The one-electron bond of charges 0.6 and 0.48, over all distances

In atomic units and in the continuum, h = −∇²/2 − 0.6/r₁ − 0.48/r₂ has the ground-state energy ε when its centres are fixed R apart. Bound E, the least value of ε + 0.288/R.

Final and intermediate bounds are rounded outwards (lower ones down, upper ones up), with their coefficients and those of P rounded in the safe direction. The gap comes from the printed bounds.

1. Local energies at a few distances. Put ξ = (r₁ + r₂)/R, η = (r₂ − r₁)/R, x = (1 − η)/2 and ψ = (ξ + c)^σ·e^(βη − pξ)P(x), with σ = 1.08R/(2p) − 1. Then hψ/ψ + 2p²/R² = (GP/P − f)/(2r₁r₂), where y = 1/(ξ + c),
f = σ[2pc + σ + 1 − 2(p(c² − 1) + cσ)y + (σ − 1)(c² − 1)y²] and GP = x(1 − x)(4(p² − β²)P + 4βP′ − P″) + (1 − 2x)((2β − 0.12R)P − P′).
By Barta's inequality, P > 0 and GP ≥ P·max f prove that h is at least −2p²/R². P comes from the power series, and a polynomial is nonnegative on [0, 1] if its coefficients' running sums are.
R = 1.2, p = 0.593: σ = 1.296/1.186 − 1 ≈ 0.092749, and c = 0.95 gives f ≤ 0.2059 − 0.0056y + 0.0083y² ≤ 0.2059 for 0 < y ≤ 1/1.95. With β = 0.1, P = 1 − 0.15x + 0.22x² has GP − 0.2059P = 0.0001 + 0.037081x − 0.0317634x² + 0.30500052x³ − 0.30065112x⁴ ≥ 0. So R²ε ≥ −0.703298.
R = 1.6, p = 0.757: σ = 1.728/1.514 − 1 ≈ 0.14135, and c = 0.93 gives f ≤ 0.3604 − 0.0082y + 0.0164y² ≤ 0.3606 for 0 < y ≤ 1/1.93. With β = 0.2, P = 1 − 0.153x + 0.327x² + 0.018x³ + 0.039x⁴ has GP − 0.3606P = 0.0004 + 0.0031438x + 0.000925812x² − 0.00332472x³ + 0.189312036x⁴ − 0.096247884x⁵ − 0.083155644x⁶ ≥ 0. So R²ε ≥ −1.146098.
R = 2.1, p = 0.951: σ = 2.268/1.902 − 1 ≈ 0.19243, and c = 0.92 gives f ≤ 0.5662 − 0.0119y + 0.0239y² ≤ 0.5665 for 0 < y ≤ 1/1.92. With β = 0.2, P = 1 − 0.419x + 0.541x² − 0.063x³ + 0.088x⁴ has GP − 0.5665P = 0.0005 − 0.0002445x + 0.005075424x² + 0.00472934x³ + 0.086227184x⁴ + 0.214450204x⁵ − 0.304269152x⁶ ≥ 0. So R²ε ≥ −1.808802.
R = 2.9, p = 1.24: σ = 3.132/2.48 − 1 ≈ 0.26290, and c = 0.9 gives f ≤ 0.919 + 0.037y² ≤ 0.930 for 0 < y ≤ 1/1.9. With β = 0.3, P = 1 − 0.678x + 0.8941x² − 0.1841x³ + 0.2349x⁴ has GP − 0.930P = 0.000084x + 0.000161x² + 0.00108124x³ + 0.17859492x⁴ + 1.180268x⁵ − 1.36016496x⁶ ≥ 0. So R²ε ≥ −3.0752.
R = 3.9, p = 1.57: σ = 4.212/3.14 − 1 ≈ 0.34140, and c = 0.9 gives f ≤ 1.423 − 0.006y + 0.043y² ≤ 1.432 for 0 < y ≤ 1/1.9. With β = 0.5, P = 1 − 0.9x + 1.25x² − 0.3x³ + 0.47x⁴ + 0.04x⁵ + 0.12x⁶ has GP − 1.432P = 0.0056x − 0.00064x² + 0.06814x³ + 0.12382x⁴ − 0.194188x⁵ + 2.119812x⁶ − 0.858912x⁷ − 1.063152x⁸ ≥ 0. So R²ε ≥ −4.9298.
R = 5.4, p = 2.04: σ = 5.832/4.08 − 1 ≈ 0.42941, and c = 0.9 gives f ≤ 2.191 + 0.001y + 0.047y² ≤ 2.205 for 0 < y ≤ 1/1.9. With β = 1, P = 1 − 0.86x + 1.38x² + 0.04x³ + 0.9x⁴ + 0.56x⁵ + 0.6x⁶ + 0.45x⁷ has GP − 2.205P = 0.007 − 0.00402x + 0.025996x² + 0.082296x³ + 0.097964x⁴ − 0.035376x⁵ + 0.024184x⁶ + 21.899606x⁷ − 15.71376x⁸ − 5.69088x⁹ ≥ 0. So R²ε ≥ −8.3232.

2. Between them. R²ε is concave, since in units of R the operator R²h is linear in R. So it lies above its chords, and for U = ε + 0.288/R:
R ≤ 0.97: the united atom gives R²ε ≥ −0.5832R², and U ≥ −0.2863.
0.97 to 1.2: R²ε ≥ 0.1032 − 0.6721R, so U ≥ 0.1032/R² − 0.3841/R ≥ −0.2863, with the minimum at R = 0.97.
1.2 to 1.6: R²ε ≥ 0.6251 − 1.107R, so U ≥ 0.6251/R² − 0.819/R ≥ −0.2683, with the minimum at R ≈ 1.53.
1.6 to 2.1: R²ε ≥ 0.9747 − 1.3255R, so U ≥ 0.9747/R² − 1.0375/R ≥ −0.2761, with the minimum at R ≈ 1.88.
2.1 to 2.9: R²ε ≥ 1.5154 − 1.5830R, so U ≥ 1.5154/R² − 1.295/R ≥ −0.2767, with the minimum at R ≈ 2.34.
2.9 to 3.9: R²ε ≥ 2.3031 − 1.8546R, so U ≥ 2.3031/R² − 1.5666/R ≥ −0.2665, with the minimum at R ≈ 2.94.
3.9 to 5.4: R²ε ≥ 3.8931 − 2.2623R, so U ≥ 3.8931/R² − 1.9743/R ≥ −0.2504, with the minimum at R ≈ 3.94.
R ≥ 5.4: ε rises with R (Lieb and Simon), so U ≥ −8.3232/5.4² ≥ −0.2855.
The least of these gives E ≥ −0.2863.

3. A trial state at R = 2. Take e^(−0.85ξ)Y with Y = 1 + 0.15η + 0.16η². The volume element is (ξ² − η²)dξ dη. So for charges Z₁ and Z₂ and a decay rate w in ξ, ⟨h⟩ = 2⟨w²(ξ² − 1) + (1 − η²)Y′²/Y² − R(Z₁ + Z₂)ξ − R(Z₁ − Z₂)η⟩/(R²⟨ξ² − η²⟩), with separate averages over ξ and η. The weight e^(−1.7ξ) on ξ > 1 gives ⟨ξ⟩ = 27/17 and ⟨ξ²⟩ = 829/289. Also
Y² = 1 + 0.3η + 0.3425η² + 0.048η³ + 0.0256η⁴ and (1 − η²)Y′² = 0.0225 + 0.096η + 0.0799η² − 0.096η³ − 0.1024η⁴.
The weight Y² has mean about 1.1192867 on |η| < 1, and gives ⟨η⟩ ≈ 0.097920, ⟨η²⟩ ≈ 0.36228 and ⟨(1 − η²)Y′²/Y²⟩ = 4298/167893. So
⟨h⟩ ≈ 2(0.85²·1.8685 + 0.025600 − 2.16·1.5882 − 0.24·0.097920)/(2²(2.8685 − 0.36228)), and ⟨h⟩ ≤ −0.4146. Hence E ≤ −0.4146 + 0.288/2 = −0.2706.

Result: −0.2863 ≤ E ≤ −0.2706. The gap is 17.3% of the trial state's bond energy, 0.0906. Numerical separation gives −0.2708 (uncertified), 0.0155 above the lower bound and 0.0002 below the upper. Against the separated limit −0.18, the bond is worth between 0.0906 and 0.1063. The weakest stretches start at R = 0 and 0.97.